Where the heavier nuclei go in HeH₄⁵⁺ as a piece of the face-centred cubic lattice

Sites 1–5 are fixed at (0,2,0), (1,0,1), (1,1,0), (2,2,0) and (3,2,1), in units of 1.4/√2. Arrangement I has He on 1; II has He on 2; III has He on 3; IV has He on 4; V has He on 5. The other sites hold protons. An electron in ℝ³ has H = −½Δ − Σ Zᵢ/rᵢ in atomic units, Zᵢ being the 5 charges and rᵢ its distances to them. How do I, II, III, IV and V rank by the ground energy E, and by E + U with the nuclear repulsion U?

Bounds are rounded outwards (lower ones down, upper ones up). Differences and the percentage come from the printed bounds.

First, each one's point group, its repulsion, and the upper bound from an atomic orbital exp(−Zᵢrᵢ) on the best site:
I (C₁): U = 5/1.4 + 2/√3.92 + 4/√5.88 + 1/2.8 + 2/√9.8 is in [7.227172, 7.227173]. Site 1 feels the potential 1/1.4 + 1/1.98 + 1/2.42 + 1/3.13 ≈ 1.95, and gives E ≤ −3.94.
II (C₁): U = 5/1.4 + 1/√3.92 + 5/√5.88 + 2/2.8 + 1/√9.8 is in [7.172194, 7.172195]. Site 2 feels the potential 1/1.4 + 2/2.42 + 1/2.8 ≈ 1.90, and gives E ≤ −3.88.
III (C₁): U = 7/1.4 + 1/√3.92 + 4/√5.88 + 1/2.8 + 1/√9.8 is in [7.831229, 7.831230]. Site 3 feels the potential 3/1.4 + 1/2.42 ≈ 2.56, and gives E ≤ −4.52.
IV (C₁): U = 6/1.4 + 2/√3.92 + 4/√5.88 + 1/2.8 + 1/√9.8 is in [7.622020, 7.622021]. Site 4 feels the potential 2/1.4 + 1/1.98 + 1/2.42 ≈ 2.35, and gives E ≤ −4.32.
V (C₁): U = 5/1.4 + 1/√3.92 + 4/√5.88 + 2/2.8 + 2/√9.8 is in [7.079239, 7.079240]. Site 5 feels the potential 1/1.4 + 1/2.42 + 1/2.8 + 1/3.13 ≈ 1.80, and gives E ≤ −3.79.

By Lieb's monotonicity theorem, E can't fall if none of the 10 distances shrinks. No matching of equal nuclei does that for any two of I, II, III, IV and V.

Write E = −k²/2. Relative to −½Δ + k²/2, each k/rᵢ has the eigenvalue 1/n on the nth shell of Sturmians (hydrogen orbitals with exponent k) about its site. Raising these to 1/(N+1) past shell N can only strengthen the attraction, and dropping them only weaken it, so finite matrices enclose E (Birman–Schwinger). The table has these enclosures, and how many of the 10 pairs they order.
N | I | II | III | IV | V | by E | by E+U | time
2 | [−5.61, −2.83] | [−5.60, −2.76] | [−5.68, −3.17] | [−5.65, −3.02] | [−5.60, −2.69] | 0 | 0 | 0.2 s
4 | [−4.39, −3.77] | [−4.33, −3.72] | [−4.76, −4.26] | [−4.61, −4.09] | [−4.28, −3.59] | 0 | 0 | 0.3 s
6 | [−4.20, −4.00] | [−4.15, −3.95] | [−4.65, −4.49] | [−4.48, −4.32] | [−4.06, −3.82] | 7 | 0 | 0.9 s
9 | [−4.147, −4.079] | [−4.086, −4.019] | [−4.605, −4.555] | [−4.439, −4.385] | [−3.985, −3.906] | 9 | 6 | 10 s

N = 9 leaves open I/II in E, and I/II, I/V, II/V, III/IV in E + U. The ground state is invariant under its point group, and the same shells give a floor ρ under the second invariant level. So an invariant Gaussian trial function with variance σ² has Temple's E ≥ ⟨H⟩ − σ²/(ρ − ⟨H⟩).
I: 565 functions (27 s) give E ≤ ⟨H⟩ ≤ −4.119915 and σ² ≤ 9.70×10⁻⁵; with ρ = −3.27, E(I) ≥ −4.119915 − 9.70×10⁻⁵/0.849915 ≥ −4.12003.
II: 565 functions (22 s) give E ≤ ⟨H⟩ ≤ −4.058885 and σ² ≤ 0.000110; with ρ = −3.31, E(II) ≥ −4.058885 − 0.000110/0.748885 ≥ −4.05904.
III: 565 functions (25 s) give E ≤ ⟨H⟩ ≤ −4.5863312 and σ² ≤ 0.000127; with ρ = −3.1, E(III) ≥ −4.5863312 − 0.000127/1.4863312 ≥ −4.586417.
IV: 565 functions (23 s) give E ≤ ⟨H⟩ ≤ −4.4183785 and σ² ≤ 0.000108; with ρ = −3.26, E(IV) ≥ −4.4183785 − 0.000108/1.1583785 ≥ −4.418472.
V: 565 functions (26 s) give E ≤ ⟨H⟩ ≤ −3.952704 and σ² ≤ 0.000109; with ρ = −3.36, E(V) ≥ −3.952704 − 0.000109/0.592704 ≥ −3.95289.

With the best bounds above, the differences in E are IV − III in [0.16785, 0.16804], I − IV in [0.29834, 0.29856], II − I in [0.06087, 0.06115] and V − II in [0.10599, 0.10634]. So III < IV < I < II < V. The widest enclosure is 0.029% of the least difference between III and V, 0.6334412. The differences in E + U are II − I in [0.00589, 0.00617], V − II in [0.01303, 0.01339], IV − V in [0.07701, 0.07730] and III − IV in [0.04116, 0.04136]. So I < II < V < IV < III. I beats II, I beats V and II beats V in spite of more repulsion.